Local energies of the XXZ chain with second-neighbour Ising bonds

Each site n ∈ ℤ has a spin ½, with Pauli matrices Xₙ, Yₙ, Zₙ, and

H = Σₙ [XₙXₙ₊₁ + YₙYₙ₊₁ + 0.5 (ZₙZₙ₊₁ + ZₙZₙ₊₂)].

Bound the ground-state energy per site, e, by Barta's inequality with Jastrow functions.

Bounds are rounded outwards (lower ones down, upper ones and ⟨H⟩ up), but a fraction's decimal after ≈ is rounded to the nearest. Gaps come from the printed bounds.

Turning sites 1, 3, … by π about z leaves no positive off-diagonal element. The ground state is then nonnegative, so for any ψ > 0, e is an average of the local energy Hψ/ψ per site over configurations, and at least its minimum.

For ψ = 1 the local energy is 1 on the repeated pattern ↑, −2 on ↑↓, −5/3 on ↑↑↓, −1 on ↑↑↑↓ and −1.5 on ↑↑↓↓, and a search of all patterns finds nothing lower than −2.

For ψ = Πₙ u^((1/2) ZₙZₙ₊₁), lowering Zₙ and raising Zₙ₊₁ multiplies ψ by u^(−Zₙ₋₁ + Zₙ₊₂) (with the values before the move).

pattern | local energy | at u = 11/12
↑ | 1 | 1.0000
↑↓ | −2u² | −1.6806
↑↑↓ | −5/3 | −1.6667
↑↑↑↓ | −1 | −1.0000
↑↑↓↓ | −0.5 − u⁻² | −1.6901

Each piece of the local energy depends on at most four consecutive spins, so a configuration is a path through overlapping words, and the lowest is a cycle. The table shows a few, including the lowest from a search of them all, the pattern ↑↑↓↓, so e ≥ −409/242 ≈ −1.6901.

For ψ = Πₙ u^((1/2) ZₙZₙ₊₁) v^((1/2) ZₙZₙ₊₂) w^((1/2) ZₙZₙ₊₃), lowering Zₙ and raising Zₙ₊₁ multiplies ψ by u^(−Zₙ₋₁ + Zₙ₊₂) v^(−Zₙ₋₂ + Zₙ₋₁ − Zₙ₊₂ + Zₙ₊₃) w^(−Zₙ₋₃ + Zₙ₋₂ − Zₙ₊₃ + Zₙ₊₄).

pattern | local energy | at u = 3/5, v = 11/14, w = 21/22
↑ | 1 | 1.0000
↑↓ | −2u²v⁻⁴w⁴ | −1.5684
↑↑↓ | −1/3 − (4/3)v²w⁻⁴ | −1.3248
↑↑↑↓ | −w² | −0.9112
↑↑↓↓ | −0.5 − u⁻²v⁴ | −1.5587
↑↑↑↓↓↓ | −(2/3)u⁻²w⁴ | −1.5374
↑↑↓↑↓↓ | −1 − (1/3)(u⁻²v⁴w⁻⁴ + u²w⁻⁴) | −1.5696004

With words of eight spins, the search finds no cycle below the pattern ↑↑↓↑↓↓, so e ≥ −1.5697.

A matrix-product state of bond dimension 32 gives e ≤ −1.490. Each row below optimizes one factor for every product of z components of its type and of even degree. The factors printed above were simplified, so a row of the same type can do better. A gap is the distance to −1.490 as a fraction of |e| ≈ 1.490.

products | factors | e ≥ | gap | some lowest patterns | ⟨H⟩ in ψ | time
pairs, distance ≤ 1 | 1 | −1.687 | 13% | ↑↓, ↑↑↓↓ | −1.116 | 0.01 s
pairs, distance ≤ 2 | 2 | −1.687 | 13% | ↑↓, ↑↑↓↓ | −1.116 | 0.01 s
pairs, distance ≤ 3 | 3 | −1.568 | 5.2% | ↑↓, ↑↑↓↓, ↑↑↑↓↓↓ | −1.419 | 0.02 s
pairs, distance ≤ 4 | 4 | −1.568 | 5.2% | ↑↓, ↑↑↓↓, ↑↑↑↓↓↓ | −1.405 | 0.02 s
pairs, distance ≤ 5 | 5 | −1.548 | 3.9% | ↑↓, ↑↑↓↓, ↑↑↑↓↓↓ | −1.451 | 0.04 s
pairs, distance ≤ 6 | 6 | −1.548 | 3.9% | ↑↓, ↑↑↓↓, ↑↑↑↓↓↓ | not computed | 0.2 s
degree ≤ 4, distance ≤ 5 | 15 | −1.533 | 2.9% | ↑↓, ↑↑↓↓, ↑↑↓↑↓↓ | −1.224 | 0.2 s
degree ≤ 4, distance ≤ 6 | 26 | −1.533 | 2.9% | ↑↓, ↑↑↓↓, ↑↑↑↑↓↓↓↓ | not computed | 1 s

So local energies and that state give −1.533 ≤ e ≤ −1.490. The lower bound comes from the optimized factors of the row “degree ≤ 4, distance ≤ 6”, by a separate certificate that is not printed. For comparison, locally translation-invariant density matrices on seven spins give e ≥ −1.533 (0.4 s).